Weighted cluster bounds for the Kondo–Hubbard model on the ladder with decorated rungs at n = 8/9

Spin-½ electrons move on an infinite one-dimensional lattice with sites A, B and C in each cell. Each site i also has a localized spin ½, labelled i′. Each cell's bonds, with the far end's cell offset in brackets, are of two types:
  α (legs): A–A(1), C–C(1)
  β (rungs): A–B, B–C
Coordination numbers are 3 for A and C, and 2 for B.

  H = −Σ_bonds t T_ij + Σ_sites [U d_i + J_K S_i·S_i′],

with T_ij = Σ_σ (c†_iσ c_jσ + h.c.), n_i = n_i↑ + n_i↓, d_i = n_i↑ n_i↓ and S_i the spin at i. Here t = 1, U = 6 and J_K = 3. There are n = 8/9 electrons per site, or 8/3 per cell, and e is the ground-state energy per site. How well do clusters of 2 to 5 sites, and stars, bound e from below?

Bounds are rounded outwards (lower ones down, upper ones up), and levels are rounded down unless marked “about”. Unless stated otherwise, gaps and percentages come from the printed numbers.

Single bonds. Sharing each site's terms equally among its bonds writes H − μ Σ n_i, with μ = −0.9, as a sum of two-site operators h.
  α, 2 per cell (1 = A, 2 = A): h = −T_12 + (S_1·S_1′ + S_2·S_2′) + 2(d_1 + d_2) + 0.3(n_1 + n_2). With N = 0 to 4 electrons the lowest levels are 0, 0.05 − 0.5√7 ≥ −1.2729, −1.2815, 2.65 − 0.5√7 ≥ 1.3271 and 5.2.
  β, 2 per cell (1 = A, 2 = B): h = −T_12 + S_1·S_1′ + 2 d_1 + 1.5 S_2·S_2′ + 3 d_2 + 0.3 n_1 + 0.45 n_2. The levels are 0, −1.3790, −1.4113, 1.5332 and 6.5.
A cell has ⟨Σ n_i⟩ = 8/3, so e ≥ [2 × (−1.2815) + 2 × (−1.4113) − 0.9 × 8/3]/3 = −2.5952.

Stars. Give each site its own terms and half of each of its bonds. Its neighbours then enter through a single orbital 2, with hopping ½√(Σt²).
  A and C: Σt² = 3 × 1², so h = −√0.75 T_12 + 3 S_1·S_1′ + 6 d_1, with lowest levels 0, −1.125 − 0.125√129 ≥ −2.5448, −2.4879, 1.875 − 0.125√1137 ≥ −2.3400 and 6 for N = 0 to 4.
  B: Σt² = 2 × 1², so h = −√0.5 T_12 + 3 S_1·S_1′ + 6 d_1, with lowest levels 0, −1.125 − 0.125√113 ≥ −2.4538, −2.4033, 1.875 − 0.125√1121 ≥ −2.3102 and 6 for N = 0 to 4.
So e ≥ [2 × (−2.5448) − 2.4538]/3 ≥ −2.5145.

Upper bounds come from trial states. Uncorrelated sites, filled at random so as to minimize just the on-site terms, have energy −2. A Fermi sea among frozen local spins in a quadrupled cell (a net spin of 0.02 per site, densities that differ by up to 0.41 on equivalent sites) gives e ≤ −1.1027. Matrix-product states of bond dimension 16, 40 and 100 give e ≤ −2.2512, −2.2768 and −2.2819. A gap is the distance from a lower bound to −2.2819, relative to the energy −2 + 2.2819 = 0.2819 gained over the uncorrelated sites.

Anderson's clusters. Averaging a ground state over the lattice's symmetries keeps its energy and gives equivalent terms equal means. The equivalent sites are A ~ C. So if a cluster operator h has the same total coefficient, for each type of term, as one cell of H − μ Σ n_i, then 3e − (8/3)μ = ⟨h⟩, which is at least the lowest level λ of h over all sectors of particle number and Sᶻ. Each bound has its own best μ, and a cluster's means refer to a mixture of the lowest states of h with the right density. The table gives the lower bound on e when each total is shared equally, and when the shares are optimized. Sites are named by position, so B1 is site B of cell 1.
row | sites | shape | bonds | largest sector | equal weights | optimized | gap | seconds
(a) | A0 B0 A1 | path | 1α 1β | 56 | −2.4633 | −2.4393 | 56% | <0.1
(b) | A0 B0 C0 A1 | path | 1α 2β | 346 | −2.5066 | −2.4159 | 48% | 0.3
(c) | A0 A1 B1 A2 | star | 2α 1β | 346 | −2.4880 | −2.3830 | 36% | 0.2
(d) | A0 B0 C0 A1 C1 | path | 2α 2β | 2252 | −2.4120 | −2.3980 | 41% | 0.9
(e) | A0 A1 B1 C1 A2 | tree | 2α 2β | 2252 | −2.4411 | −2.3566 | 26% | 1
With equal weights (b) and (c) each lose to some smaller cluster. Optimized, (c) with 4 sites beats every equal-weight row.

Number the sites as listed, from 1. Row (a) has bonds α 13, β 12. Its optimized weights, at μ = −0.81, round to
  h = −2 T_13 − 2 T_12 + 4.25 S_1·S_1′ + 1.75 S_3·S_3′ + 3 S_2·S_2′ + 6.75 d_1 + 5.25 d_3 + 6 d_2 + 1.34 n_1 + 0.28 n_3 + 0.81 n_2.
With 0, 1, 2, … electrons the lowest levels are about 0.00, −3.88, −5.160, −5.156, 1.46, 10.25, 22.86. The proved minimum gives e ≥ [−5.1604 − 0.81 × 8/3]/3 ≥ −2.4402. A separate certificate, not shown, has less rounded coefficients, and its own minimum over all particle numbers gives −2.4393.

Row (b) has bonds α 14, β 12 23. Its optimized weights, at μ = −0.82, round to
  h = −2 T_14 − 1.51 T_12 − 0.49 T_23 + 3.8 S_1·S_1′ + 0.19 S_3·S_3′ + 2.01 S_4·S_4′ + 3 S_2·S_2′ + 5.95 d_1 + 0.78 d_3 + 5.27 d_4 + 6 d_2 + 1.16 n_1 − 0.04 n_3 + 0.52 n_4 + 0.82 n_2.
The levels are about 0.00, −3.47, −4.92, −5.060, −5.062, −4.13, 2.76, 11.60, 22.92. The proved minimum gives e ≥ [−5.0621 − 0.82 × 8/3]/3 ≥ −2.4163. A separate certificate with less rounded coefficients gives −2.4159.

Row (c) has bonds α 12 24, β 23. Its optimized weights, at μ = −0.81, round to
  h = −2(T_12 + T_24)/2 − 2 T_23 + 1.43(S_1·S_1′ + S_4·S_4′)/2 + 4.57 S_2·S_2′ + 3 S_3·S_3′ + 4.95(d_1 + d_4)/2 + 7.05 d_2 + 6 d_3 + 0.16(n_1 + n_4)/2 + 1.46 n_2 + 0.81 n_3.
The levels are about 0.00, −3.61, −4.61, −4.988, −4.989, −1.90, 1.28, 10.01, 22.86. The proved minimum gives e ≥ [−4.9893 − 0.81 × 8/3]/3 = −2.3831. A separate certificate with less rounded coefficients gives −2.3830.

Row (e) has bonds α 12 25, β 23 34. In its certificate, at μ = −0.82, h is the sum over rows of the coefficient times the average of the operators.
operators | equal share | mean at equal shares (uncertified) | optimized coefficient, rounded
T_ij on β bonds, total −2:
  T_23 | 1/2 | 0.43 | −1.42
  T_34 | 1/2 | 0.32 | −0.58
S_i·S_i′ on A and C, total 6:
  S_1·S_1′, S_5·S_5′ | 1/2 | −0.63 | 1.62
  S_2·S_2′ | 1/4 | −0.37 | 4.03
  S_4·S_4′ | 1/4 | −0.73 | 0.35
d_i on A and C, total 12:
  d_1, d_5 | 1/2 | 0.01 | 5.29
  d_2 | 1/4 | 0.04 | 5.24
  d_4 | 1/4 | 0.01 | 1.47
n_i on A and C, total 1.64:
  n_1, n_5 | 1/2 | 0.88 | 0.34
  n_2 | 1/4 | 0.71 | 1.25
  n_4 | 1/4 | 1.00 | 0.05
The terms that leave no choice add −2(T_12 + T_25)/2 + 3 S_3·S_3′ + 6 d_3 + 0.82 n_3.
The levels are about 0.00, −3.09, −4.42, −4.78, −4.884, −4.882, −3.07, 0.33, 3.81, 12.40, 22.92. The proved minimum gives e ≥ [−4.8836 − 0.82 × 8/3]/3 ≥ −2.3568. A separate certificate with less rounded coefficients gives −2.3566. Equal weights let ⟨S_2·S_2′⟩ exceed ⟨S_4·S_4′⟩ by 0.36, and the optimum brings both to about −0.61.

Reweighting (e) gains 0.0845, or 53% of its gap at equal weights. By the unrounded bounds of separate runs, reweighting only S_i·S_i′ gives 78% of that gain, only n_i gives 37%, only d_i gives 10% and only T_ij gives 3%. Reweighting all but S_i·S_i′ gives 78%, all but n_i gives 97%, all but d_i gives 97% and all but T_ij gives 87%.

The gap 0.0747 of (e) splits among the terms of H by the difference of their uncertified means:
term | coefficient per site | mean in the bound | in the best trial state | part of the gap
T_ij on α bonds | −2/3 | 0.43497 | 0.32213 | 0.0752
T_ij on β bonds | −2/3 | 0.35804 | 0.29776 | 0.0402
S_i·S_i′ on A and C | 2 | −0.61268 | −0.62180 | −0.0182
d_i on A and C | 4 | 0.01459 | 0.01014 | −0.0178
S_i·S_i′ on B | 1 | −0.67788 | −0.67988 | −0.0020
d_i on B | 2 | 0.00852 | 0.00711 | −0.0028
These approximate parts add up to 0.0746.

Result: −2.3566 ≤ e ≤ −2.2819, a gap of 26%. The lower bound comes from the separate certificate for row (e).